A lower bound worked in full for NCl₂⁻, (4e, 4o)

The model geometry is C2v, with these bond lengths in Å: each N–Cl 1.83. Angle: Cl1–N–Cl2 106°. H is the Coulomb Hamiltonian of 4 electrons in the 4 natural orbitals of a ¹A₁ CASSCF/def2-SVP solution, with 19 inner orbitals (8 a₁, 2 a₂, 3 b₁, 6 b₂) kept full.

Orbitals (C2v labels; main atomic weights):
1 (b₂): σ(N–Cl); Cl 3p 65%, N 2p 34%
2 (a₁): σ(N–Cl); Cl 3p 51%, N 2p 45%
3 (a₁): σ*(N–Cl); N 2p 50%, Cl 3p 35%
4 (b₂): σ*(N–Cl); N 2p 61%, Cl 3p 33%

With E_pq = Σ_σ a†_pσ a_qσ, and leaving out the constant energy of the nuclei and inner orbitals, H = Σ h_pq E_pq + ½ Σ (pq|rs)(E_pq E_rs − δ_qr E_ps). The integrals below, rounded to whole millihartrees (mEh), define this finite model, whose lower bounds say nothing about the continuum. Those not related to them by permutation symmetry are zero.
h₁₁ = −1415, h₂₂ = −1340, h₃₃ = −1082, h₄₄ = −1045, h₁₄ = 190, h₂₃ = −185
(11|11) = 405, (22|22) = 405, (33|33) = 517, (44|44) = 526, (11|22) = 386, (11|33) = 416, (11|44) = 430, (22|33) = 436, (22|44) = 424, (33|44) = 482
(12|12) = 80, (13|13) = 49, (14|14) = 114, (23|23) = 116, (24|24) = 47, (34|34) = 60
(11|14) = −49, (11|23) = 38, (12|13) = −44, (12|24) = 42, (12|34) = −63, (13|24) = −44, (13|34) = 29, (14|22) = −56, (14|23) = −98, (14|33) = −90, (14|44) = −123, (22|23) = 73, (23|33) = 113, (23|44) = 102, (24|34) = −30

Enclose its lowest singlet energy E by a trial state and a certificate short enough to check.

Energy bounds are rounded outwards (lower ones down, upper ones up), and floors on eigenvalues and the certificate's constant are rounded down. Gaps come from the printed energies.

The determinant Φ with occupations |2200⟩ has E₀ = 2h₁₁ + 2h₂₂ + (11|11) + (22|22) + 4(11|22) − 2(12|12) = −3316. These orthogonal functions have its spin:
E₃₂E₄₁Φ, with squared norm 4 and coupling to Φ −2(13|24) + 4(14|23) = −304
E₃₂²Φ/2, with coupling to Φ (23|23) = 116, lies −2h₂₂ + 2h₃₃ − (22|22) + (33|33) − 4(11|22) + 4(11|33) + 2(12|12) − 2(13|13) = 810 above it
E₄₁²Φ/2, with coupling to Φ (14|14) = 114
E₄₂²Φ/2, with coupling to Φ (24|24) = 47
E₃₁²Φ/2, with coupling to Φ (13|13) = 49
On Φ and these, H − E₀ has the lower triangle [0; −304, 4480; 116, −266, 810; 114, −266, 0, 1079; 47, 214, 60, 80, 819; 49, 214, 80, 60, 0, 906]. The coefficients 1, 0.06, −0.11, −0.08, −0.05, −0.05 give E ≤ −3316 − 46.5361/1.0379 ≤ −3360.83. Full CI, which is numerically exact, gives E ≤ −3372.534, so the correlation energy E₀ − E is 56.534 mEh.

On 4 electrons, H is a sum over pairs of K = (h + h′)/3 + v, where h and h′ act on the pair's two electrons and v is their repulsion. A singlet has on average 3 singlet and 3 triplet pairs. Each costs at least K's lowest eigenvalue for its spin (the D condition). The normalized pair 11 has 2×(−1415)/3 + 405 = −538.3, and 12 has (−1415 − 1340)/3 + 386 ± 80. Here are K's blocks, as rounded lower triangles, each with a floor on its eigenvalues that was proved by exact elimination.
Singlet 11, 14, 22, 23, 33, 44: [−538.3; 20.3, −276.0; 80.0, 59.4, −488.3; −62.2, −107.0, 16.0, −255.3; 49.0, 41.0, 116.0, 72.6, −204.3; 114.0, −84.4, 47.0, −42.4, 60.0, −170.7] ≥ −617.7
Singlet 12, 13, 24, 34: [−452.3; −67.7, −367.3; 49.3, −161.0, −324.0; −142.0, 2.3, 10.3, −167.0] ≥ −535.6
Triplet 12, 13, 24, 34: [−612.3; 20.3, −465.3; 34.7, 35.0, −418.0; 54.0, 55.7, 70.3, −287.0] ≥ −624.4
Triplet 14, 23: [−504.0; −19.0, −487.3] ≥ −516.5
So E ≥ −3×617.7 − 3×624.4 = −3726.3, a gap of 626% of the correlation energy.

Holes give the Q condition. The full shell has the Fock elements F₁₁ = −1415 + 405 + 2×386 − 80 + 2×416 − 49 + 2×430 − 114 = 1211, F₂₂ = −1340 + 405 + 2×386 − 80 + 2×436 − 116 + 2×424 − 47 = 1314, F₃₃ = −1082 + 517 + 2×416 − 49 + 2×436 − 116 + 2×482 − 60 = 1878, F₄₄ = −1045 + 526 + 2×430 − 114 + 2×424 − 47 + 2×482 − 60 = 1932, F₁₄ = −345 and F₂₃ = 355, and the energy tr(h + F) = 1453. Its 4 holes have −F for h and the same repulsion, and form 3 singlet and 3 triplet pairs.
Singlet 11, 14, 22, 23, 33, 44: [−402.3; 93.3, −503.7; 80.0, 59.4, −471.0; −62.2, −107.0, −64.1, −512.0; 49.0, 41.0, 116.0, −7.5, −735.0; 114.0, −11.3, 47.0, −42.4, 60.0, −762.0] ≥ −835.2
Singlet 12, 13, 24, 34: [−375.7; −124.3, −564.7; 101.0, −161.0, −611.0; −142.0, 54.0, −46.3, −728.0] ≥ −778.9
Triplet 12, 13, 24, 34: [−535.7; −36.3, −662.7; −17.0, 35.0, −705.0; 54.0, 4.0, 13.7, −848.0] ≥ −859.1
Triplet 14, 23: [−731.7; −19.0, −744.0] ≥ −757.9
So E ≥ 1453 − 3×835.2 − 3×859.1 = −3629.9, a gap of 455%.

Subtracting squares first does better. Let γ_pq = ⟨E_pq⟩ and Γ_pq,rs = Σ_στ ⟨a†_pσ a†_qτ a_sτ a_rσ⟩ = Γ_qp,sr = Γ_rs,pq in a real state, so that ⟨H⟩ = Σ h_pq γ_pq + ½ Σ (pr|qs) Γ_pq,rs. ‖B‖² is ⟨B†B⟩ summed over any spin components, P†_pq = a†_p↑a†_q↓ + a†_q↑a†_p↓ (one term if p = q), and σ_pq = a†_p σ a_q with Pauli's matrices.
s₁ = ‖P†₁₂ − 0.36P†₁₃ + 0.35P†₂₄ − 0.16P†₃₄‖² = 2.5554 − 1.1296γ₁₁ − 1.1225γ₂₂ − 0.1552γ₃₃ − 0.1481γ₄₄ − 0.8152γ₁₄ + 0.832γ₂₃ + Γ₁₂,₁₂ + Γ₁₂,₂₁ + 0.1296Γ₁₃,₁₃ + 0.1296Γ₁₃,₃₁ + 0.1225Γ₂₄,₂₄ + 0.1225Γ₂₄,₄₂ + 0.0256Γ₃₄,₃₄ + 0.0256Γ₃₄,₄₃ − 0.72Γ₁₂,₁₃ + 0.7Γ₁₂,₂₄ − 0.72Γ₁₂,₃₁ − 0.32Γ₁₂,₃₄ + 0.7Γ₁₂,₄₂ − 0.32Γ₁₂,₄₃ − 0.252Γ₁₃,₂₄ + 0.1152Γ₁₃,₃₄ − 0.252Γ₁₃,₄₂ + 0.1152Γ₁₃,₄₃ − 0.112Γ₂₄,₃₄ − 0.112Γ₂₄,₄₃
s₂ = ‖P†₂₂ + 0.86P†₁₁ + 0.19P†₄₄ + 0.18P†₃₃‖² = 1.8081 − 0.7396γ₁₁ − γ₂₂ − 0.0324γ₃₃ − 0.0361γ₄₄ + 0.3698Γ₁₁,₁₁ + 0.5Γ₂₂,₂₂ + 0.0162Γ₃₃,₃₃ + 0.01805Γ₄₄,₄₄ + 0.86Γ₁₁,₂₂ + 0.1548Γ₁₁,₃₃ + 0.1634Γ₁₁,₄₄ + 0.18Γ₂₂,₃₃ + 0.19Γ₂₂,₄₄ + 0.0342Γ₃₃,₄₄
s₃ = ‖E₂₃ − 0.88E₁₄ + 0.26E₃₂ − 0.25E₄₁‖² = 0.0625γ₁₁ + 0.0676γ₂₂ + γ₃₃ + 0.7744γ₄₄ + 0.8369Γ₁₄,₄₁ + 1.0676Γ₂₃,₃₂ + 0.44Γ₁₁,₄₄ − 0.9576Γ₁₂,₄₃ − 1.89Γ₁₃,₄₂ + 0.52Γ₂₂,₃₃
s₄ = ‖P†₁₁ + 0.74P†₁₄ − 0.54P†₂₃ + 0.1P†₄₄‖² = 2.6884 − 1.5476γ₁₁ − 0.2916γ₂₂ − 0.2916γ₃₃ − 0.5576γ₄₄ − 1.628γ₁₄ + 0.5Γ₁₁,₁₁ + 0.5476Γ₁₄,₁₄ + 0.5476Γ₁₄,₄₁ + 0.2916Γ₂₃,₂₃ + 0.2916Γ₂₃,₃₂ + 0.005Γ₄₄,₄₄ + 1.48Γ₁₁,₁₄ − 1.08Γ₁₁,₂₃ + 0.1Γ₁₁,₄₄ − 0.7992Γ₁₄,₂₃ − 0.7992Γ₁₄,₃₂ + 0.148Γ₁₄,₄₄ − 0.108Γ₂₃,₄₄
s₅ = ‖P†₁₄ + 0.73P†₂₂ − 0.54P†₂₃‖² = 3.1161 − γ₁₁ − 0.8245γ₂₂ − 0.2916γ₃₃ − γ₄₄ + 0.7884γ₂₃ + Γ₁₄,₁₄ + Γ₁₄,₄₁ + 0.26645Γ₂₂,₂₂ + 0.2916Γ₂₃,₂₃ + 0.2916Γ₂₃,₃₂ + 1.46Γ₁₄,₂₂ − 1.08Γ₁₄,₂₃ − 1.08Γ₁₄,₃₂ − 0.7884Γ₂₂,₂₃
s₆ = ‖E₂₄ − 0.66E₁₃ − 0.55E₃₄ − 0.1E₃₁‖² = 0.01γ₁₁ + 0.4356γ₃₃ + 1.3025γ₄₄ + 0.11γ₁₄ + 0.4456Γ₁₃,₃₁ + Γ₂₄,₄₂ + 0.3025Γ₃₄,₄₃ + 0.132Γ₁₁,₃₃ − 0.2Γ₁₂,₃₄ + 0.11Γ₁₃,₃₄ − 1.32Γ₁₄,₃₂ + 0.726Γ₁₄,₃₃ − 1.1Γ₂₄,₄₃
s₇ = ‖σ₁₂ − 0.56σ₂₄ + 0.45σ₂₁‖² = 0.6075γ₁₁ + 3γ₂₂ + 0.9408γ₄₄ − 1.512γ₁₄ − 2.405Γ₁₂,₁₂ − 1.2025Γ₁₂,₂₁ − 0.6272Γ₂₄,₂₄ − 0.3136Γ₂₄,₄₂ − 2.7Γ₁₁,₂₂ + 0.504Γ₁₂,₂₄ + 1.008Γ₁₂,₄₂ + 3.36Γ₁₄,₂₂
s₈ = ‖P†₁₃ + 0.49P†₁₂ − 0.41P†₂₄ − 0.12P†₃₄‖² = 2.8452 − 1.2401γ₁₁ − 0.4082γ₂₂ − 1.0144γ₃₃ − 0.1825γ₄₄ + 0.6418γ₁₄ − 1.0784γ₂₃ + 0.2401Γ₁₂,₁₂ + 0.2401Γ₁₂,₂₁ + Γ₁₃,₁₃ + Γ₁₃,₃₁ + 0.1681Γ₂₄,₂₄ + 0.1681Γ₂₄,₄₂ + 0.0144Γ₃₄,₃₄ + 0.0144Γ₃₄,₄₃ + 0.98Γ₁₂,₁₃ − 0.4018Γ₁₂,₂₄ + 0.98Γ₁₂,₃₁ − 0.1176Γ₁₂,₃₄ − 0.4018Γ₁₂,₄₂ − 0.1176Γ₁₂,₄₃ − 0.82Γ₁₃,₂₄ − 0.24Γ₁₃,₃₄ − 0.82Γ₁₃,₄₂ − 0.24Γ₁₃,₄₃ + 0.0984Γ₂₄,₃₄ + 0.0984Γ₂₄,₄₃
s₉ = ‖E₁₃ + 0.53E₂₄ − 0.23E₃₄ + 0.01E₃₁‖² = 0.0001γ₁₁ + γ₃₃ + 0.3338γ₄₄ − 0.0046γ₁₄ + 1.0001Γ₁₃,₃₁ + 0.2809Γ₂₄,₄₂ + 0.0529Γ₃₄,₄₃ + 0.02Γ₁₁,₃₃ + 0.0106Γ₁₂,₃₄ − 0.0046Γ₁₃,₃₄ + 1.06Γ₁₄,₃₂ − 0.46Γ₁₄,₃₃ − 0.2438Γ₂₄,₄₃

In ⟨H⟩ − 135s₁ − 135.5s₂ − 130.6s₃ − 77s₄ − 25s₅ − 97s₆ − 15s₇ − 17s₈ − 49s₉, these coefficients change:
constant: −2.5554×135 − 1.8081×135.5 − 2.6884×77 − 3.1161×25 − 2.8452×17 ≥ −923.26
γ₁₁: −1415 + 1.1296×135 + 0.7396×135.5 − 0.0625×130.6 + 1.5476×77 + 25 − 0.01×97 − 0.6075×15 + 1.2401×17 − 0.0001×49 ≈ −1015.29
γ₂₂: −1340 + 1.1225×135 + 135.5 − 0.0676×130.6 + 0.2916×77 + 0.8245×25 − 3×15 + 0.4082×17 ≈ −1056.79
γ₃₃: −1082 + 0.1552×135 + 0.0324×135.5 − 130.6 + 0.2916×77 + 0.2916×25 − 0.4356×97 + 1.0144×17 − 49 ≈ −1231.52
γ₄₄: −1045 + 0.1481×135 + 0.0361×135.5 − 0.7744×130.6 + 0.5576×77 + 25 − 1.3025×97 − 0.9408×15 + 0.1825×17 − 0.3338×49 ≈ −1207.02
γ₁₄: 380 + 0.8152×135 + 1.628×77 − 0.11×97 + 1.512×15 − 0.6418×17 + 0.0046×49 ≈ 616.73
γ₂₃: −370 − 0.832×135 − 0.7884×25 + 1.0784×17 ≈ −483.7
Γ₁₁,₁₁: 202.5 − 0.3698×135.5 − 0.5×77 ≈ 113.89
Γ₁₂,₁₂: 386 − 135 + 2.405×15 − 0.2401×17 ≈ 282.99
Γ₁₂,₂₁: 80 − 135 + 1.2025×15 − 0.2401×17 ≈ −41.04
Γ₁₃,₁₃: 416 − 0.1296×135 − 17 ≈ 381.5
Γ₁₃,₃₁: 49 − 0.1296×135 − 0.4456×97 − 17 − 1.0001×49 ≈ −77.72
Γ₁₄,₁₄: 430 − 0.5476×77 − 25 ≈ 362.83
Γ₁₄,₄₁: 114 − 0.8369×130.6 − 0.5476×77 − 25 ≈ −62.46
Γ₂₂,₂₂: 202.5 − 0.5×135.5 − 0.26645×25 ≈ 128.09
Γ₂₃,₂₃: 436 − 0.2916×77 − 0.2916×25 ≈ 406.26
Γ₂₃,₃₂: 116 − 1.0676×130.6 − 0.2916×77 − 0.2916×25 ≈ −53.17
Γ₂₄,₂₄: 424 − 0.1225×135 + 0.6272×15 − 0.1681×17 ≈ 414.01
Γ₂₄,₄₂: 47 − 0.1225×135 − 97 + 0.3136×15 − 0.1681×17 − 0.2809×49 ≈ −78.46
Γ₃₃,₃₃: 258.5 − 0.0162×135.5 ≈ 256.3
Γ₃₄,₃₄: 482 − 0.0256×135 − 0.0144×17 ≈ 478.3
Γ₃₄,₄₃: 60 − 0.0256×135 − 0.3025×97 − 0.0144×17 − 0.0529×49 ≈ 24.36
Γ₄₄,₄₄: 263 − 0.01805×135.5 − 0.005×77 ≈ 260.17
Γ₁₁,₁₄: −98 − 1.48×77 = −211.96
Γ₁₁,₂₂: 80 − 0.86×135.5 + 2.7×15 = 3.97
Γ₁₁,₂₃: −88 + 1.08×77 = −4.84
Γ₁₁,₃₃: 49 − 0.1548×135.5 − 0.132×97 − 0.02×49 ≈ 14.24
Γ₁₁,₄₄: 114 − 0.1634×135.5 − 0.44×130.6 − 0.1×77 ≈ 26.7
Γ₁₂,₁₃: 76 + 0.72×135 − 0.98×17 = 156.54
Γ₁₂,₂₄: 84 − 0.7×135 − 0.504×15 + 0.4018×17 ≈ −11.23
Γ₁₂,₃₁: −88 + 0.72×135 − 0.98×17 = −7.46
Γ₁₂,₃₄: −88 + 0.32×135 + 0.2×97 + 0.1176×17 − 0.0106×49 ≈ −23.92
Γ₁₂,₄₂: −112 − 0.7×135 − 1.008×15 + 0.4018×17 ≈ −214.79
Γ₁₂,₄₃: −196 + 0.32×135 + 0.9576×130.6 + 0.1176×17 ≈ −25.74
Γ₁₃,₂₄: −126 + 0.252×135 + 0.82×17 = −78.04
Γ₁₃,₃₄: 58 − 0.1152×135 − 0.11×97 + 0.24×17 + 0.0046×49 ≈ 36.08
Γ₁₃,₄₂: −196 + 0.252×135 + 1.89×130.6 + 0.82×17 ≈ 98.79
Γ₁₃,₄₃: −180 − 0.1152×135 + 0.24×17 ≈ −191.47
Γ₁₄,₂₂: 84 − 1.46×25 − 3.36×15 = −2.9
Γ₁₄,₂₃: −126 + 0.7992×77 + 1.08×25 ≈ −37.46
Γ₁₄,₃₂: −88 + 0.7992×77 + 1.08×25 + 1.32×97 − 1.06×49 ≈ 76.64
Γ₁₄,₃₃: 58 − 0.726×97 + 0.46×49 ≈ 10.12
Γ₁₄,₄₄: −246 − 0.148×77 ≈ −257.4
Γ₂₂,₂₃: 146 + 0.7884×25 = 165.71
Γ₂₂,₃₃: 116 − 0.18×135.5 − 0.52×130.6 ≈ 23.7
Γ₂₂,₄₄: 47 − 0.19×135.5 ≈ 21.26
Γ₂₃,₄₄: −60 + 0.108×77 ≈ −51.68
Γ₂₄,₃₄: 204 + 0.112×135 − 0.0984×17 ≈ 217.45
Γ₂₄,₄₃: −60 + 0.112×135 + 1.1×97 − 0.0984×17 + 0.2438×49 ≈ 72.09
Γ₃₃,₄₄: 60 − 0.0342×135.5 ≈ 55.37
Sharing each, unrounded, among its equal moments gives new integrals, and a new K.
Singlet 11, 14, 22, 23, 33, 44: [−449.08; −4.51, −440.40; 3.97, −2.05, −448.35; −3.42, 19.59, 3.17, −409.68; 14.24, 7.15, 23.70, 45.80, −308.41; 26.70, −36.64, 21.26, −36.55, 55.37, −284.34] ≥ −453.71
Singlet 12, 13, 24, 34: [−448.74; −6.08, −445.16; −10.22, 10.38, −419.05; −24.83, 25.09, 64.15, −310.19] ≥ −453.80
Triplet 12, 13, 24, 34: [−366.65; 1.38, −289.71; −1.01, −88.42, −262.14; 0.91, 10.99, −7.94, −358.91] ≥ −366.88
Triplet 14, 23: [−315.47; −57.05, −303.34] ≥ −366.78
So E ≥ −923.26 − 3×453.80 − 3×366.88 = −3385.30, a gap of 23%, and with the short trial state −3385.30 ≤ E ≤ −3360.83.

What each square buys, with the weights optimized afresh each time:
square | E ≥ with those up to it | E ≥ with all but it
s₁ | −3601 | −3584
s₂ | −3530.2 | −3530.8
s₃ | −3498.3 | −3469.5
s₄ | −3449.5 | −3437.4
s₅ | −3412.5 | −3395.8
s₆ | −3411.4 | −3402.6
s₇ | −3408.2 | −3411.4
s₈ | −3391.9 | −3401.1
s₉ | −3384.6 | −3391.9

A semidefinite program over all squares of aa, a†a† and a†a (DQG) certifies −3374.201 (a gap of 2.9%, in 0.06 s). Adding T1 and T2′, the sums of two squares of cubic operators whose three-electron terms cancel, gives −3372.661 (a gap of 0.22%, in 0.2 s).